Hydrogen in a hard sphere with an electric field and a magnetic field

In atomic units and without spin, H = ½(p + A)² − 1/r + z, with A = ½(−y, x, 0), in the continuum ball r < 2, with ψ = 0 at its wall. Enclose E, the lowest level with L_z = 0. Levels are counted within that sector.

Bounds are rounded outwards (lower ones and floors down, upper ones up). Gaps come from the printed numbers.

Split off U = z + 0.125(x² + y²), which is at least −2 in the ball. The rest, including ½L_z, separates, and local energies bound its first levels:
level | orbital | at least | with U = −2
1 | 1s | −0.126 | −2.126
2 | 2p | 1.576 | −0.424
3 | 3d | 3.327 | 1.327
4 | 2s | 3.327 | 1.327
5 | 4f | 5.342 | 3.342

Try f = (2 − r)Y(0, 0), where Y(ℓ, m) are normalized spherical harmonics with Condon–Shortley signs.
  zY(0, 0) = r[(√3/3)Y(1, 0)], and ⟨r⟩ = 1.
  (x² + y²)Y(0, 0) = r²[(2/3)Y(0, 0) − (2√5/15)Y(2, 0)], and ⟨r²⟩ = 8/7.
With ⟨½p²⟩ = 5/4 and ⟨1/r⟩ = 5/4, E ≤ 1.25 − 1.25 + 2/21 ≤ 0.096, and the variance is 1.096. Temple's bound E ≥ ⟨H⟩ − variance/(ρ − ⟨H⟩) needs a floor ρ under level 2 but above ⟨H⟩, and −0.424 is too low.

To raise it, replace U by sU − 2(1 − s), so that every level rises with s. A floor ρ for one level then stays valid at larger s. There, each negative root of (H − ρ)v = μ(H − ρ)²v in a basis gives a floor ρ + 1/μ for one of the levels below (Lehmann). With 105 polynomials, and each s chosen beforehand from their Ritz values:
s | floor used | new floors, from level 1 | seconds, given the matrices
0.9 | 3.342 for level 5 | −0.399, 1.329, 3.174, 3.246 | 0.006
1 | 3.174 for level 3 | −0.224, 1.512 | 0.005
With ρ = 1.512 as the floor for level 2, the single function f gives about 0.0952 − 1.096/1.417, so E ≥ −0.68. Two orthogonal functions, each normalized, do better:
function | row of H | row of H² | coefficient
(2 − r)Y(0, 0) | 0.095, 0.724 | 1.105, 3.954 | 5
(2 − r)(r − 1)Y(0, 0) | 0.724, 3.611 | 3.954, 21.679 | −1
That mixture has ⟨H⟩ ≈ −1.254/26 ≈ −0.048, ⟨H²⟩ ≈ 9.764/26 ≈ 0.376 and variance 0.374, so −0.29 ≤ E ≤ −0.04.

Lehmann's lower bound is Temple's for the best mixture. Here it and Ritz's upper bound use polynomials in r, x, y and z that vanish at the wall, and Δ ≈ 1.74 is the distance to level 2.
degree | functions | Lehmann from 1.512 | Ritz | gap/Δ | seconds, given the matrices
1 | 1 | −0.68 | 0.10 | 0.45 | 0.006
2 | 3 | −0.279 | −0.189 | 0.052 | 0.004
3 | 6 | −0.2243 | −0.2212 | 0.0018 | 0.004
4 | 10 | −0.22413 | −0.22381 | 1.8e-4 | 0.004
5 | 15 | −0.223987 | −0.223947 | 2.3e-5 | 0.003
7 | 28 | −0.22395492 | −0.22395473 | 1.1e-7 | 0.005
The first floor, −0.424, is below E itself.

The best function has ⟨z⟩ ≈ −0.338 (f has 0) and ⟨x² + y²⟩ ≈ 0.557 (f has 0.762), and its largest weights are 0.9057 on Y(0, 0), 0.0901 on Y(1, 0), 0.0040 on Y(2, 0), 1.1e-4 on Y(3, 0) and 2.0e-6 on Y(4, 0) (uncertified).

Scaling the applied fields:
factor | steps in s | level 2's floor before | after | lower | upper
0.1 | 1 | 1.376 | 1.575 | −0.12599 | −0.12598
0.3 | 1 | 0.976 | 1.569 | −0.13386 | −0.13385
0.7 | 1 | 0.176 | 1.542 | −0.17337 | −0.17336
1 | 2 | −0.424 | 1.512 | −0.22396 | −0.22395
1.3 | 2 | −1.024 | 1.475 | −0.29261 | −0.29260